Contact forces on a line: energy bounds for ABC with masses 2 : 4 : 3

Particles on a continuous line, at zero total momentum, have H = Σpᵢ²/2mᵢ − Σgᵢⱼ δ(xᵢ − xⱼ), with ħ = 1, masses m_A = 2, m_B = 4 and m_C = 3, and couplings g_AC = 2, g_BC = 1 and g_AB = 1, 2 or 5. Bound the bottom E of the spectrum of ABC, and test its stability.

Bounds given as decimals are rounded outwards (lower ones down, upper ones up), and decimal values of ε down. Percentages come from the printed numbers.

Pairs. If the kinetic energy is shared out as Σaᵢⱼpᵢⱼ², with pᵢⱼ conjugate to xᵢ − xⱼ, each attractive pair contributes at least −g²/4a. With μ the reduced mass, the naive a = 1/(4μ) drops the pairs' overall motion, and Hall and Post's a = (mᵢ + mⱼ)/(2μΣm) does not. Their optimized version also mixes spectators' momenta into each pᵢⱼ (particles are numbered alphabetically). Percentages are gaps to the best upper bound, relative to its size.
For g_AB = 1, the attractive pairs AB, AC and BC get a = (3/16, 5/24, 7/48) and E ≥ −4/3 − 24/5 − 12/7 ≥ −7.848 (56%), or a = (1/4, 25/108, 49/216) and E ≥ −1 − 108/25 − 54/49 ≥ −6.423 (27%). With p₁₂ = (p₁ − p₂)/2 + (1/30)p₃, p₁₃ = (p₁ − p₃)/2 − (1/12)p₂ and p₂₃ = (p₂ − p₃)/2 − (3/26)p₁, the shares can be a = (0.18901, 0.34928, 0.17726), rounded down, and E ≥ −5.597 (11%).
For g_AB = 2, the attractive pairs AB, AC and BC get a = (3/16, 5/24, 7/48) and E ≥ −16/3 − 24/5 − 12/7 ≥ −11.848 (53%), or a = (1/4, 25/108, 49/216) and E ≥ −4 − 108/25 − 54/49 ≥ −9.423 (22%). With p₁₂ = (p₁ − p₂)/2 − (1/36)p₃, p₁₃ = (p₁ − p₃)/2 + (1/40)p₂ and p₂₃ = (p₂ − p₃)/2 + (1/19)p₁, the shares can be a = (0.27903, 0.29358, 0.14852), rounded down, and E ≥ −8.674 (12%).
For g_AB = 5, the attractive pairs AB, AC and BC get a = (3/16, 5/24, 7/48) and E ≥ −100/3 − 24/5 − 12/7 ≥ −39.85 (73%), or a = (1/4, 25/108, 49/216) and E ≥ −25 − 108/25 − 54/49 ≥ −30.43 (32%). With p₁₂ = (p₁ − p₂)/2 − (1/11)p₃, p₁₃ = (p₁ − p₃)/2 + (1/4)p₂ and p₂₃ = (p₂ − p₃)/2 + (5/16)p₁, the shares can be a = (0.3574, 0.2208, 0.1076), rounded down, and E ≥ −24.34 (5.9%).

Orderings. Cut space into the orderings of the particles, and split each contact's g into shares y and y′ for the two orderings that meet there. In one ordering, give the particles numbers u that step up by y from left to right. Completing the squares |∂ᵢΨ + 2mᵢuᵢΨ|², with Σmu shifted to 0, absorbs those shares and leaves the energy ε = −2[Σmu² − (Σmu)²/Σm], so E ≥ min ε. One choice is y = g/2. Another is Barta's, 2mᵢuᵢ = −∂ᵢ ln ψ for ψ = exp(−Σκᵢⱼ|xᵢ − xⱼ|) with κ = μg, and then ε is ψ's local energy. Mirror images are counted together.
For g_AB = 1, κ = 4/3 (AB), 12/5 (AC) and 12/7 (BC).
ordering | ε for y = g/2 | 2mu from ψ | its ε
ABC | −22/9 | −56/15, −8/21, 144/35 | −6.324
ACB | −6 | −56/15, 24/35, 64/21 | −4.724
BAC | −70/9 | −64/21, −16/15, 144/35 | −64/15
Halving is limited by BAC, where u = (0, 1/2, 3/2) and E ≥ −2[29/4 − (11/2)²/9] = −70/9 (54%). Barta's choice is limited by ABC, and gives E ≥ −6.324 (25%).
For g_AB = 2, κ = 8/3 (AB), 12/5 (AC) and 12/7 (BC).
ordering | ε for y = g/2 | 2mu from ψ | its ε
ABC | −49/9 | −76/15, 20/21, 144/35 | −9.353
ACB | −6 | −76/15, 24/35, 92/21 | −8.896
BAC | −124/9 | −92/21, 4/15, 144/35 | −110/21
Halving is limited by BAC, where u = (0, 1, 2) and E ≥ −2[14 − 8²/9] = −124/9 (78%). Barta's choice is limited by ABC, and gives E ≥ −9.353 (21%).
For g_AB = 5, κ = 20/3 (AB), 12/5 (AC) and 12/7 (BC).
ordering | ε for y = g/2 | 2mu from ψ | its ε
ABC | −214/9 | −136/15, 104/21, 144/35 | −26.44
ACB | −6 | −136/15, 24/35, 176/21 | −29.41
BAC | −406/9 | −176/21, 64/15, 144/35 | −16.16
Halving is limited by BAC, where u = (0, 5/2, 7/2) and E ≥ −2[197/4 − (31/2)²/9] = −406/9 (96%). Barta's choice is limited by ACB, and gives E ≥ −29.41 (28%).

Best shares. Maximizing min ε, with y + y′ ≥ g at each contact, is a convex problem, whose solution is rounded here. The last column compares its multipliers with the orderings' probabilities in the best one-term trial state, each rounded so that they add up to 1. For g_AB = 1:
ordering | y | ε | probability
ABC | 0.789, 0.659 | −5.061 | 0.328 / 0.297
ACB | 1.029, 0.341 | −5.059 | 0.362 / 0.370
BAC | 0.211, 0.971 | −5.062 | 0.310 / 0.333
So E ≥ −5.062, and with six decimals in y, E ≥ −5.061 (0.36%, 0.06 s).
For g_AB = 2:
ordering | y | ε | probability
ABC | 1.24, 0.55 | −7.813 | 0.362 / 0.340
ACB | 1.255, 0.45 | −7.809 | 0.329 / 0.312
BAC | 0.76, 0.745 | −7.807 | 0.309 / 0.348
So E ≥ −7.813, and with six decimals in y, E ≥ −7.810 (0.72%, 0.02 s).
For g_AB = 5:
ordering | y | ε | probability
ABC | 2.63, 0.21 | −23.17 | 0.412 / 0.403
ACB | 2.15, 0.79 | −23.20 | 0.244 / 0.211
BAC | 2.37, −0.15 | −23.16 | 0.344 / 0.386
So E ≥ −23.20, and with six decimals in y, E ≥ −23.18 (0.87%, 0.01 s).

Upper bounds. The state exp(−Σ c × gap between neighbours) is continuous if each rate c depends only on the two groups that the gap separates, and an ordering then has weight Π1/c, as does its mirror image.
For g_AB = 1, ψ has c = 56/15 (A|BC), 64/21 (B|AC) and 144/35 (C|AB), and the weighted mean of its unrounded ε gives E ≤ −5.014. Rates (3.7, 3.3, 4.1) give −5.030, and a sum of six such terms gives −5.043 (1.3 s).
For g_AB = 2, ψ has c = 76/15 (A|BC), 92/21 (B|AC) and 144/35 (C|AB), and the weighted mean of its unrounded ε gives E ≤ −7.676. Rates (4.8, 4.7, 4.3) give −7.726, and a sum of six such terms gives −7.754 (0.8 s).
For g_AB = 5, ψ has c = 136/15 (A|BC), 176/21 (B|AC) and 144/35 (C|AB), and the weighted mean of its unrounded ε gives E ≤ −22.67. Rates (8.6, 9, 4.7) give −22.89, and a sum of six such terms gives −22.98 (1.1 s).

Result. The same method bounds the fragments, whose energies are the break-up thresholds. For g_AB = 1, −5.061 ≤ E ≤ −5.043. The thresholds obey E(AC) ≥ −12/5, E(BC) ≥ −6/7 and E(AB) ≥ −2/3, so ABC is stable by at least 2.6. For g_AB = 2, −7.810 ≤ E ≤ −7.754. The thresholds obey E(AB) ≥ −8/3, E(AC) ≥ −12/5 and E(BC) ≥ −6/7, so ABC is stable by at least 5.0. For g_AB = 5, −23.18 ≤ E ≤ −22.98. The thresholds obey E(AB) ≥ −50/3, E(AC) ≥ −12/5 and E(BC) ≥ −6/7, so ABC is stable by at least 6.3.